The third gap of the optical superlattice cos 2x + 1.5 cos 6x + cos 8x

An atom on the infinite line has H = −d²/dx² + V with V = cos 2x + 1.5 cos 6x + cos 8x, of period π, in recoil units. Bound the gap between bands 3 and 4.

Bounds are rounded outwards (lower ones down, upper ones up). Percentages, and bounds on the gap for this V, come from the printed numbers.

V is even, so by Floquet theory gap n lies between the levels aₙ and bₙ that grow out of cos nx and sin nx. Here they are a₃ and b₃, of antiperiod π. Subdividing the period proves V ≥ v = −1.65, against −3.5 from the amplitudes alone.

a₃ is the second level among cos x, cos 3x, cos 5x, …, where
V cos x = 0.5 cos x + 0.5 cos 3x + 0.75 cos 5x + 1.25 cos 7x + 0.5 cos 9x
V cos 3x = 0.5 cos x + 0.75 cos 3x + cos 5x + 0.75 cos 9x + 0.5 cos 11x
V cos 5x = 0.75 cos x + cos 3x + 0.5 cos 7x + 0.75 cos 11x + 0.5 cos 13x
Twice the mean of f(H − E)g, for f and g up to cos 5x, is the matrix

  [1.5 − E, 0.5, 0.75]
  [0.5, 9.75 − E, 1]
  [0.75, 1, 25 − E]

At E = 9.71 its pivots in Gaussian elimination (exact in sign) are −8.21, 0.0705 and −0.162. As two are negative, min–max gives a₃ < 9.71. On the omitted waves H − E ≥ q² + v − E, where q ≥ 7 is the wave number. So the Schur complement is at least the matrix minus Σ uuᵀ/(q² + v − E), with u each wave's column of couplings. For the lower bound take E = 9.698:

omitted | u | denominator
cos 7x | (1.25, 0, 0.5) | 49 − 1.65 − 9.698 = 37.652
cos 9x | (0.5, 0.75, 0) | 81 − 1.65 − 9.698 = 69.652
cos 11x | (0, 0.5, 0.75) | 121 − 1.65 − 9.698 = 109.652
cos 13x | (0, 0, 0.5) | 169 − 1.65 − 9.698 = 157.652

The entries that change are
(1, 1): −8.198 − 1.5625/37.652 − 0.25/69.652 ≈ −8.243088
(1, 2): 0.5 − 0.375/69.652 ≈ 0.494616
(1, 3): 0.75 − 0.625/37.652 ≈ 0.733401
(2, 2): 0.052 − 0.5625/69.652 − 0.25/109.652 ≈ 0.041644
(2, 3): 1 − 0.375/109.652 ≈ 0.996580
(3, 3): 15.302 − 0.25/37.652 − 0.5625/109.652 − 0.25/157.652 ≈ 15.288645

The pivots become −8.24, 0.0713 and 0.172. As only one is negative, a₃ ≥ 9.698.

b₃ is the second level among sin x, sin 3x, sin 5x, …, where
V sin x = −0.5 sin x + 0.5 sin 3x − 0.75 sin 5x + 0.25 sin 7x + 0.5 sin 9x
V sin 3x = 0.5 sin x − 0.75 sin 3x + 0.75 sin 9x + 0.5 sin 11x
V sin 5x = −0.75 sin x + 0.5 sin 7x + 0.75 sin 11x + 0.5 sin 13x
Up to sin 5x the matrix is

  [0.5 − E, 0.5, −0.75]
  [0.5, 8.25 − E, 0]
  [−0.75, 0, 25 − E]

At E = 8.282 its pivots are −7.78, 0.000125 and −1.72. As two are negative, b₃ < 8.282. For the lower bound take E = 8.271:

omitted | u | denominator
sin 7x | (0.25, 0, 0.5) | 49 − 1.65 − 8.271 = 39.079
sin 9x | (0.5, 0.75, 0) | 81 − 1.65 − 8.271 = 71.079
sin 11x | (0, 0.5, 0.75) | 121 − 1.65 − 8.271 = 111.079
sin 13x | (0, 0, 0.5) | 169 − 1.65 − 8.271 = 159.079

The entries that change are
(1, 1): −7.771 − 0.0625/39.079 − 0.25/71.079 ≈ −7.7761165
(1, 2): 0.5 − 0.375/71.079 ≈ 0.4947242
(1, 3): −0.75 − 0.125/39.079 ≈ −0.7531986
(2, 2): −0.021 − 0.5625/71.079 − 0.25/111.079 ≈ −0.0311644
(2, 3): 0 − 0.375/111.079 ≈ −0.0033760
(3, 3): 16.729 − 0.25/39.079 − 0.5625/111.079 − 0.25/159.079 ≈ 16.7159672

The pivots become −7.78, 0.000310 and 8.31. As only one is negative, b₃ ≥ 8.271.

So 1.416 ≤ a₃ − b₃ ≤ 1.439. With other numbers of waves in each sector:

waves | b₃ | a₃ | uncertainty/gap | time
2 | [8.271, 8.283] | [9.689, 9.781] | 7.3% | 3 ms
3 | [8.271, 8.282] | [9.698, 9.710] | 1.6% | 3 ms
4 | [8.271, 8.282] | [9.698, 9.710] | 1.6% | 3 ms
5 | [8.2713, 8.2737] | [9.6990, 9.7009] | 0.30% | 2 ms
6 | [8.27143136, 8.27143197] | [9.6990702, 9.6990792] | 0.00067% | 2 ms

The gap therefore lies in [1.42763823, 1.42764784]. Against a₃ ≈ 9.699070 (from a more precise calculation), the upper bound from three waves, 9.709263, is 0.010193 too high and the lower one, 9.698792, is 0.000278 too low. Using the smallest denominator throughout would leave it 0.011099 too low. Aronszajn's projection of V − v on the same waves leaves it 0.000219 too low.

Perturbatively, a₃ − b₃ is about twice the amplitude for scattering from wave number −3 to 3. Keeping only forward steps:
−3 → −1 → 1 → 3: 0.5×0.5×0.5/(8×8) ≈ 0.00195
−3 → 3: 0.75
Twice their sum is about 1.50, which is 1.05 times the true value.

Changing one amplitude:

amplitude of cos 8x | a₃ − b₃
−1 | [1.55, 1.56]
0 | [1.49, 1.50]
0.5 | [1.45, 1.46]
1 | [1.42, 1.43]
2 | [1.36, 1.37]
3 | [1.29, 1.30]